Anticommutation bounds for the Kitaev–Ising model on a 12-site fragment of the honeycomb lattice

With Pauli matrices X, Y, Z on 12 sites, H is the sum of
ZᵢZⱼ − 2XᵢXⱼ on i–j = 1–4, 6–8, 7–9
ZᵢZⱼ − 2YᵢYⱼ on i–j = 3–6, 4–7, 8–9, 10–11
−ZᵢZⱼ on i–j = 1–2, 3–4, 5–6, 8–11, 9–12
Bound its lowest eigenvalue E₀.

Bounds, including those on the stars' eigenvalues, are rounded outwards (lower ones down, upper ones up). Percentages come from the printed bounds.

The 19 terms alone give E₀ ≥ −12×1 − 7×2 = −26. If strings P anticommute in pairs, (Σ cP)² = Σ c². Split H into such groups, and add up their minima:
  −2X₁X₄ − 2Y₄Y₇ − Z₃Z₄ ≥ −3
  −2X₆X₈ − 2Y₃Y₆ − Z₅Z₆ ≥ −3
  −2X₇X₉ − 2Y₈Y₉ − Z₉Z₁₂ ≥ −3
  −2Y₁₀Y₁₁ − Z₈Z₁₁ ≥ −√5
  the 8 terms left, one by one, ≥ −8
So E₀ ≥ −8×1 − 3×3 − √5 ≥ −19.237.

Halving some terms between two groups does better:
  Z₁Z₄ − Y₄Y₇ ≥ −√2
  −X₁X₄ − Y₄Y₇ − Z₃Z₄ ≥ −√3
  −X₁X₄ − Z₁Z₂ ≥ −√2
  Z₆Z₈ − Y₃Y₆ ≥ −√2
  −X₆X₈ + Z₃Z₆ ≥ −√2
  −X₆X₈ − Y₃Y₆ − Z₅Z₆ ≥ −√3
  Z₇Z₉ − Y₈Y₉ ≥ −√2
  −X₇X₉ + Z₈Z₉ ≥ −√2
  −X₇X₉ − Y₈Y₉ − Z₉Z₁₂ ≥ −√3
  Z₄Z₇ ≥ −1
  Z₁₀Z₁₁ ≥ −1
  −2Y₁₀Y₁₁ − Z₈Z₁₁ ≥ −√5
So E₀ ≥ −6×√2 − 3×√3 − 2×1 − √5 ≥ −17.918.

Or split H into stars, each with half of each of one site's bonds. Their lowest eigenvalues are at least −1.619 for {1,3,11}, −0.5 for {2,5,12}, −2.233 for {4,6,8,9}, −2.001 for {7} and −1.5 for {10}, so E₀ ≥ −18.79.

From above, take a stabilizer state with Y₃Y₆ = Y₄Y₇ = Y₈Y₉ = Y₁₀Y₁₁ = Z₁Z₂ = +1 and Z₃Z₆ = Z₄Z₇ = Z₈Z₉ = Z₁₀Z₁₁ = −1. The other 10 terms average 0, as each anticommutes with one of these (Z₁Z₄ with Y₄Y₇, X₁X₄ with Z₄Z₇, Z₆Z₈ with Y₃Y₆, X₆X₈ with Z₃Z₆, Z₇Z₉ with Y₄Y₇, X₇X₉ with Z₄Z₇, Z₃Z₄ with Y₃Y₆, Z₅Z₆ with Y₃Y₆, …). So E₀ ≤ −4×2 − 5×1 = −13.

A Lanczos vector on 4096 states certifies E₀ ≤ −15.84309. Relative to that upper bound, the groups are 13% off, the stars 19% and the stabilizer state 18%. A moment bound minimizes ⟨H⟩ requiring only ⟨O†O⟩ ≥ 0, for O in the span of 1 and:
  the 36 single Paulis (110 moments after symmetry): E₀ ≥ −25.197, 59% off
  the 19 terms, knowing only which anticommute (Lovász): E₀ ≥ −17.635, 11% off
  the terms, with their true products (164 moments): E₀ ≥ −17.635, 11% off
  + all strings on a site or bond (648 moments, 0.2 s): E₀ ≥ −16.469, 4.0% off
  + products of touching terms (1169 moments, 0.7 s): E₀ ≥ −15.977, 0.85% off
  + products of any two terms (3358 moments, 14 s): E₀ ≥ −15.84399, 0.0057% off

Uncertified means of each type of term:
term | Lovász | last relaxation | a ground state
ZZ on 1–4, 6–8, 7–9 | −0.777 | −0.618 | −0.618
XX | 0.569 | 0.507 | 0.506
ZZ on 3–6, 4–7, 8–9, … | −0.866 | −0.833 | −0.834
YY | 0.695 | 0.702 | 0.702
ZZ on 1–2, 3–4, 5–6, … | 0.571 | 0.401 | 0.400